The transverse-field Ising model on a polyhedron of 6 triangles and 2 quadrilaterals, at Γ = 1

With Pauli matrices on 7 sites, H = C − Γ Σ Xᵢ and C = Σ J ZᵢZⱼ over 13 bonds:
J = −1 on 1–2, 1–5, 1–7, 2–3, 2–4, 2–7, 3–4, 3–7, 4–5, 4–6, 5–6, 5–7, 6–7
Bound the lowest energy E₀.

Bounds are rounded outwards (lower ones down, upper ones up), and the values g(b) are rounded down before they are summed. Errors come from the printed bounds.

C is least, −13, in 2 configurations, such as all up. So −13 − 7×1 = −20 ≤ E₀ ≤ −13. Give each site half of its bonds' energy, of size at most ½Σ|J|. Xᵢ anticommutes with that, so E₀ ≥ −3×√(1² + 1.5²) − 3×√(1² + 2²) − √(1² + 2.5²) ≥ −14.810.

No off-diagonal element is positive, so E₀ ≥ min Hψ/ψ over configurations, for any ψ > 0 (Barta). Take ψ = r^(C/2) with r = 0.655. If flipping site i raises C by 2bᵢ, then Hψ/ψ = Σ g(bᵢ) with g(b) = −b/2 − 0.655ᵇ, which is at least −2.621 at b = 5, −2.185 at 4, −1.782 at 3, −1.43 at 2, −1.155 at 1, −1 at 0, −1.027 at −1, −1.331 at −2, −2.059 at −3, −3.433 at −4, −5.795 at −5. The worst configuration at each value of C:
C | configurations | down spins of the worst | Hψ/ψ
−13 | 2 | {} | g(5) + 3g(4) + 3g(3) ≥ −14.522
−7 | 6 | {1} | g(4) + 3g(3) + 2g(2) + g(−3) ≥ −12.45
−5 | 6 | {4} | g(5) + g(3) + 2g(2) + 2g(1) + g(−4) ≥ −13.006
−3 | 18 | {1…6} | g(4) + 2g(2) + 3g(1) + g(−5) ≥ −14.305
−1 | 30 | {1,3} | g(3) + 2g(2) + g(1) + g(0) + 2g(−3) ≥ −10.915
1 | 26 | {1,4} | g(3) + 2g(1) + 2g(0) + g(−3) + g(−4) ≥ −11.584
3 | 24 | {2,5} | 3g(1) + g(0) + g(−1) + 2g(−4) ≥ −12.358
5 | 14 | {1,2,3,5,6} | g(1) + 2g(0) + 2g(−1) + g(−4) + g(−5) ≥ −14.437
7 | 2 | {2,3,5,6} | 3g(−1) + 2g(−2) + g(−3) + g(−4) ≥ −11.235
So Barta's bound is E₀ ≥ −14.522.

The eigenvector certifies −13.98080 ≤ E₀ ≤ −13.98079. It has mean X ≈ 0.28, and weight ≈ 0.86 on the 2 minima of C. Optimized Barta and Rayleigh bounds, with sizes counted after symmetry, and errors from that upper end relative to the 0.98079 that it gains below −13:
  log ψ ∝ C (1 parameter): −14.510 (54%) and −13.853 (13%)
  a weight per bond (7 parameters): −14.243 (27%) and −13.860 (12%)
  + ZᵢZⱼ at distance 2 (13 parameters): −14.066 (8.7%) and −13.934 (4.8%)
  + any function of each bᵢ (22 parameters): −13.9869 (0.62%) and −13.9789 (0.19%)
Minimizing ⟨H⟩ subject only to ⟨O†O⟩ ≥ 0 needs no enumeration. It gives −14.149 (17%; 44 moments) with O spanned by 1 and single Paulis, −14.149 (17%; 95 moments) with bond ZZ too and −13.9878 (0.71%; 522 moments, 0.4 s) with all bond strings.

The two simple lower bounds at other fields, each retuned:
Γ | anticommutation ≥ | r | Barta ≥ | E₀ ≤
0.25 | −13.13 | 0.49 | −13.14 | −13.06
3 | −24.79 | 0.8383 | −24.00 | −22.60
10 | −71.24 | 0.9496 | −70.81 | −70.35